Effective mass along ∇x from the ground state's density, in a hexagonal lattice with space group P6₃22

In the infinite continuum, H = −∇² + (∇²√ρ)/√ρ has ground state √ρ, where

ρ = 1 + 0.06 C₁ − 0.2 C₂ + 0.1 C₃
C₁ = cos x + cos y + cos(x − y)
C₂ = [sin x − sin y − sin(x − y)] sin z
C₃ = [sin(2x − y) − sin(x − 2y) − sin(x + y)] cos z

The coordinates are the phases of the reciprocal basis vectors, in which ∇² = ∂x² + ∂x∂y + ∂y² + 0.5∂z². For small k along ∇x the lowest band is φ|k|². Bound φ = m/m*, which is also a mean-field condensate's superfluid fraction at this density.

Bounds are rounded outwards (lower ones down, upper ones up). Percentages come from the printed numbers.

For periodic u, the state √ρ exp(iκ(x + u)) has energy κ²J, where J = ⟨ρ|∇(x + u)|²⟩ is a mean over the cell. The best u is exact to order κ², so φ = min J. Subdividing the cell proves 0.39 ≤ ρ ≤ 1.43, so φ ≥ 0.39. By Cauchy–Schwarz, any conserved current also gives a lower bound. A uniform one gives φ ≥ 1/⟨1/ρ⟩ ≥ 0.94. At fixed x, ρ averages to 1 + 0.06 cos x, so the best u(x) gives the harmonic mean of that, φ ≤ 0.999.

Any u has a residual r = ∇·ρ∇(x + u), and correcting it would lower J by exactly ⟨r (−∇·ρ∇)⁻¹ r⟩. Replacing ρ there by its extremes puts the minimum between J − R/0.39 and J − R/1.43, where R = ⟨r (−∇²)⁻¹ r⟩. These 33 waves are needed, with −∇²f = tf:

wave | t | mean square
f₁ = sin x | 1 | 1/2
f₂ = sin y + sin(x − y) | 1 | 1
f₃ = cos x sin z | 1.5 | 1/4
f₄ = cos y sin z + cos(x − y) sin z | 1.5 | 1/2
f₅ = cos(2x − y) cos z − cos(x + y) cos z | 3.5 | 1/2
f₆ = sin z | 0.5 | 1/2
f₇ = cos y cos z − cos(x − y) cos z | 1.5 | 1/2
f₈ = sin(2x − y) + sin(x + y) | 3 | 1
f₉ = sin x cos 2z | 3 | 1/4
f₁₀ = sin y sin 2z − sin(x − y) sin 2z | 3 | 1/2
f₁₁ = sin y cos 2z + sin(x − y) cos 2z | 3 | 1/2
f₁₂ = cos(2x − y) sin z + cos(x + y) sin z | 3.5 | 1/2
f₁₃ = cos(x − 2y) sin z | 3.5 | 1/4
f₁₄ = sin 2x | 4 | 1/2
f₁₅ = sin 2y + sin(2x − 2y) | 4 | 1
f₁₆ = cos 2x sin z | 4.5 | 1/4
f₁₇ = cos 2y cos z − cos(2x − 2y) cos z | 4.5 | 1/2
f₁₈ = cos 2y sin z + cos(2x − 2y) sin z | 4.5 | 1/2
f₁₉ = sin(2x − y) cos 2z + sin(x + y) cos 2z | 5 | 1/2
f₂₀ = sin 2x cos 2z | 6 | 1/4
f₂₁ = sin 2y sin 2z − sin(2x − 2y) sin 2z | 6 | 1/2
f₂₂ = sin 2y cos 2z + sin(2x − 2y) cos 2z | 6 | 1/2
f₂₃ = cos(3x − y) cos z − cos(2x + y) cos z | 7.5 | 1/2
f₂₄ = cos(3x − 2y) cos z − cos(x + 2y) cos z | 7.5 | 1/2
f₂₅ = sin 3x | 9 | 1/2
f₂₆ = sin(3x − y) sin 2z − sin(2x + y) sin 2z | 9 | 1/2
f₂₇ = sin(3x − 2y) sin 2z − sin(x + 2y) sin 2z | 9 | 1/2
f₂₈ = sin 3y + sin(3x − 3y) | 9 | 1
f₂₉ = sin(2x − 3y) sin 2z + sin(x − 3y) sin 2z | 9 | 1/2
f₃₀ = sin 3x cos 2z | 11 | 1/4
f₃₁ = sin 3y cos 2z + sin(3x − 3y) cos 2z | 11 | 1/2
f₃₂ = sin(4x − 2y) + sin(2x + 2y) | 12 | 1
f₃₃ = sin(4x − 2y) cos 2z + sin(2x + 2y) cos 2z | 14 | 1/2

∇x·∇C₁ = −f₁ − 0.5 f₂, ∇x·∇C₂ = f₃ − 0.5 f₄ and ∇x·∇C₃ = 1.5 f₅. So u = 0 has r = −0.06 f₁ − 0.03 f₂ − 0.2 f₃ + 0.1 f₄ + 0.15 f₅ and R = 0.06²×(1/2)/1 + 0.03²×1/1 + 0.2²×(1/4)/1.5 + 0.1²×(1/2)/1.5 + 0.15²×(1/2)/3.5 ≈ 0.015914, giving 0.959 ≤ φ ≤ 0.989. Next vary u in f₁, f₃, f₄ and f₅.

−∇·(C₁∇f₁) = (1/4) f₂ + (3/4) f₈ + f₁₄
−∇·(C₂∇f₁) = −(1/4) f₄ + (3/4) f₁₂ − f₁₆
−∇·(C₃∇f₁) = (1/4) f₇ − (1/2) f₁₇ − (5/4) f₂₃
−∇·(C₁∇f₃) = (1/2) f₄ + (1/4) f₆ + f₁₂ + (5/4) f₁₆
−∇·(C₂∇f₃) = (1/8) f₂ − (3/8) f₈ − (3/8) f₁₁ + (1/2) f₁₄ + (5/8) f₁₉ − (3/4) f₂₀
−∇·(C₃∇f₃) = −(1/8) f₁₀ + (1/2) f₂₁ + (7/8) f₂₆
−∇·(C₁∇f₄) = f₃ + (1/2) f₄ + (1/2) f₆ + f₁₂ + 2 f₁₃ + (5/4) f₁₈
−∇·(C₂∇f₄) = −(1/4) f₁ + (1/8) f₂ + (3/8) f₈ + (3/4) f₉ − (3/8) f₁₁ − (1/2) f₁₅ − (5/8) f₁₉ + (3/4) f₂₂
−∇·(C₃∇f₄) = (1/8) f₁₀ − (1/2) f₂₁ + (7/8) f₂₇ − (7/8) f₂₉
−∇·(C₁∇f₅) = −f₇ − (7/4) f₁₇ + (5/2) f₂₃ + (5/2) f₂₄
−∇·(C₂∇f₅) = (5/8) f₁₀ − f₂₁ + (11/8) f₂₆ − (11/8) f₂₇
−∇·(C₃∇f₅) = (3/8) f₈ + (5/8) f₁₉ − (9/4) f₂₅ − (9/8) f₂₈ − (11/4) f₃₀ − (11/8) f₃₁ + (3/2) f₃₂ + (7/4) f₃₃

With coefficients c₁, c₃, c₄ and c₅, J = 1 + 0.06 c₁ + 0.1 c₃ − 0.1 c₄ − 0.15 c₅ + 0.5 c₁² + 0.05 c₁c₄ + 0.375 c₃² + 0.03 c₃c₄ + 0.765 c₄² + 1.75 c₅². Near its minimum, u = −0.06 f₁ − 0.14 f₃ + 0.07 f₄ + 0.04 f₅ has J ≈ 0.98459 and
r = −0.0035 f₁ − 0.03085 f₂ + 0.0058 f₃ + 0.0001 f₄ + 0.01 f₅ + 0.0039 f₇ + 0.01695 f₈ + 0.0105 f₉ + 0.002375 f₁₀ + 0.00525 f₁₁ − 0.0048 f₁₂ − 0.0084 f₁₃ − 0.0104 f₁₄ − 0.007 f₁₅ + 0.0225 f₁₆ + 0.0012 f₁₇ − 0.00525 f₁₈ − 0.02875 f₁₉ + 0.021 f₂₀ + 0.0025 f₂₁ + 0.0105 f₂₂ − 0.0135 f₂₃ − 0.006 f₂₄ + 0.009 f₂₅ + 0.02325 f₂₆ − 0.017125 f₂₇ + 0.0045 f₂₈ + 0.006125 f₂₉ + 0.011 f₃₀ + 0.0055 f₃₁ − 0.006 f₃₂ − 0.007 f₃₃.
Then R ≈ 0.001348 (its largest parts being 71% from f₂, 7.1% from f₈ and 6.1% from f₁₉), so 0.9811 ≤ φ ≤ 0.9837. The best u has the symmetry of ∇x·∇ρ, and all such waves up to a cutoff give:

symmetrized waves in u | J ≤ | φ ≥ | φ ≤ | width/(1 − φ) | time
13 with t ≤ 3.5 | 0.98348 | 0.98272 | 0.98328 | 3.3% | 0.9 ms
31 with t ≤ 7 | 0.98326 | 0.98298 | 0.98318 | 1.2% | 3 ms
69 with t ≤ 11.5 | 0.983147 | 0.983123 | 0.983141 | 0.11% | 18 ms
154 with t ≤ 20 | 0.98313771 | 0.98313633 | 0.98313734 | 0.0060% | 21 ms
344 with t ≤ 33.5 | 0.98313713 | 0.98313710 | 0.98313712 | 0.00012% | 48 ms

So 1.01715211 ≤ m*/m ≤ 1.01715214. Second order in ρ − 1 gives 1 − 0.015914, which is provably too high, by about 5.6% of 1 − φ. Along ∇z, φ lies in [0.9881, 0.9882], so that direction is lighter.

Changing the modulation gives:

ρ | second order | certified φ
1 + 0.03 C₁ − 0.1 C₂ + 0.05 C₃ | 0.9960 | [0.9959, 0.9960]
1 − 0.03 C₁ + 0.1 C₂ − 0.05 C₃ | 0.9960 | [0.9960, 0.9961]
1 − 0.2 C₂ + 0.1 C₃ | 0.9868 | [0.9864, 0.9865]
1 + 0.06 C₁ + 0.1 C₃ | 0.9941 | [0.9940, 0.9941]
1 + 0.06 C₁ − 0.2 C₂ | 0.9873 | [0.9864, 0.9865]